Bounds on the torsion barrier of H₂SiNH₂⁺

H₂SiNH₂⁺ has the twofold axis z pointing from Si to N, and its two ends twisted by τ from the planar (yz) form. The geometries, and the symmetries whose lowest states are wanted, are (each labelled in its own group):
τ | Si–H | Si–N | N–H′ | ∠HSiN | ∠H′NSi | state | configuration
0° | 1.47 Å | 1.65 Å | 1.02 Å | 117° | 124° | ¹A₁ in C₂v | 2b₂² 7a₁² 3b₂² 2b₁²
45° | 1.47 Å | 1.66 Å | 1.02 Å | 119° | 124° | ¹A in C₂ | 3b² 7a² 4b² 5b²
90° | 1.48 Å | 1.67 Å | 1.02 Å | 122° | 124° | ¹A₁ in C₂v | 2b₁² 7a₁² 2b₂² 3b₂²

At each geometry Ĥ is the Coulomb Hamiltonian of 8 electrons (16 more are frozen) in 8 orbitals: the highest occupied orbitals of restricted Hartree–Fock in cc-pVDZ, and the virtual combinations that complete the STO-3G space by largest overlap, less the highest 2. Its rounded integrals define a finite-basis problem, not the continuum one. Bound the energy differences, in mEh, from k Lanczos steps on each Hartree–Fock (HF) determinant. Bounds are rounded outwards. Widths are taken from the printed bounds; other table entries, intermediate steps and diagnostics use unrounded values.

As exceptions, Ritz differences, bounds on differences and percentages based on them come from bounds that are already rounded. The percentage after “at least” is rounded down.

Count each spectrum from its own HF energy (−345.460 Eh at 0°), so that the first Lanczos element is a₁ = 0. Later diagonal elements are a_k, and off-diagonal ones b_k. β is the second level rounded down, proved by an untimed Cholesky factorization of the whole matrix with its lowest state lifted. Percentages are the largest uncertified weights of excitations.
τ | HF energy | states | second level | β | largest part of b₁² | b₁ | a₂ | b₂
0° | 0 | 480 | 87% 2b₁ → 3b₁ | 301 | 15% 2b₁² → 3b₁² | 187.25 | 1279.05 | 435.61
45° | 15.9261 | 900 | 89% 5b → 6b | 230 | 11% 4b² → 8a² | 181.25 | 1299.47 | 409.78
90° | 35.17443 | 480 | 91% 2b₁ → 3b₁ | 440 | 13% 2b₂² → 4b₂² | 176.00 | 1333.91 | 388.98

The lowest Ritz value U is an upper bound, and Temple's U − σ²/(β − U) a lower one. Lehmann's, the best from the same moments, is the lowest level after adding the diagonal element that makes β an eigenvalue. Take k = 2. At 0°, U = 1279.05/2 − √(1279.05²/4 + 187.25²) ≈ −26.85, with the residual σ = 435.61×26.85/√(187.25² + 26.85²) = 61.83, so Temple gives −26.85 − 61.83²/327.85 ≈ −38.6. Lehmann's extra element is 301 + 435.61²/(1279.05 − 301 + 187.25²/301) = 474.4, which gives −37.1. At 90°, U = 1333.91/2 − √(1333.91²/4 + 176.00²) ≈ −22.83, with the residual σ = 388.98×22.83/√(176.00² + 22.83²) = 50.04, so Temple gives −22.83 − 50.04²/462.83 ≈ −28.3. Lehmann's extra element is 440 + 388.98²/(1333.91 − 440 + 176.00²/440) = 596.9, which gives −27.7.

To enclose the difference between 90° and 0° (uncertified, 40.86), start from that of the HF energies, add a bound on the first one's correlation energy, and subtract the opposite bound on the second's. The correlation energies shown use Lehmann's bound:
k | ms | correlation, 0° | correlation, 90° | Ritz difference (no bound) | Temple | Lehmann | width/difference
1 | 0.5 | [−116.5, 0] | [−70.5, 0] | 35.2 | [−35.4, 151.7] | [−35.4, 151.7] | 4.6
2 | 0.9 | [−37.1, −26.8] | [−27.7, −22.8] | 39.2 | [33.6, 51.0] | [34.2, 49.5] | 0.37
3 | 1 | [−31.3, −28.9] | [−25.00, −24.09] | 39.98 | [38.76, 43.29] | [39.07, 42.39] | 0.081
4 | 1 | [−30.38, −29.52] | [−24.59, −24.33] | 40.36 | [39.94, 42.01] | [40.10, 41.23] | 0.028
6 | 2 | [−30.16, −30.00] | [−24.469, −24.433] | 40.74 | [40.658, 41.492] | [40.705, 40.902] | 0.0048
8 | 2 | [−30.140, −30.125] | [−24.457, −24.451] | 40.85 | [40.836, 40.925] | [40.842, 40.864] | 0.00054

Against the uncertified −30.138 and −24.454, the printed upper bounds at k = 4 are off by 0.618 and 0.124, which cancel to 0.494 in their difference. In the enclosure they add, along with Lehmann's 0.242 and 0.136, to 1.12 before its own rounding. The first row to prove that 90° lies above 0° is k = 2. Correlation within this space raises the difference by at least 16%.

τ | largest weights (uncertified) | correlation, k = 8 | above 0° | kJ/mol | CCSD(T), kJ/mol
0° | 97% RHF | [−30.140, −30.125] | 0 | 0 | 0
45° | 97% RHF | [−27.433, −27.393] | [18.618, 18.674] | [48.88, 49.03] | 47.3
90° | 98% RHF | [−24.457, −24.451] | [40.842, 40.864] | [107.23, 107.29] | 113.2

No other symmetry of the same spin in this space falls below these bounds. So in this model any path from 0° through the 90° geometry climbs at least 107.23 kJ/mol; other paths are not bounded. The last column, uncertified, correlates the valence electrons in all of cc-pVDZ. It puts 90° 5.5% above the middle of its interval, an effect of the small space that the bounds do not cover.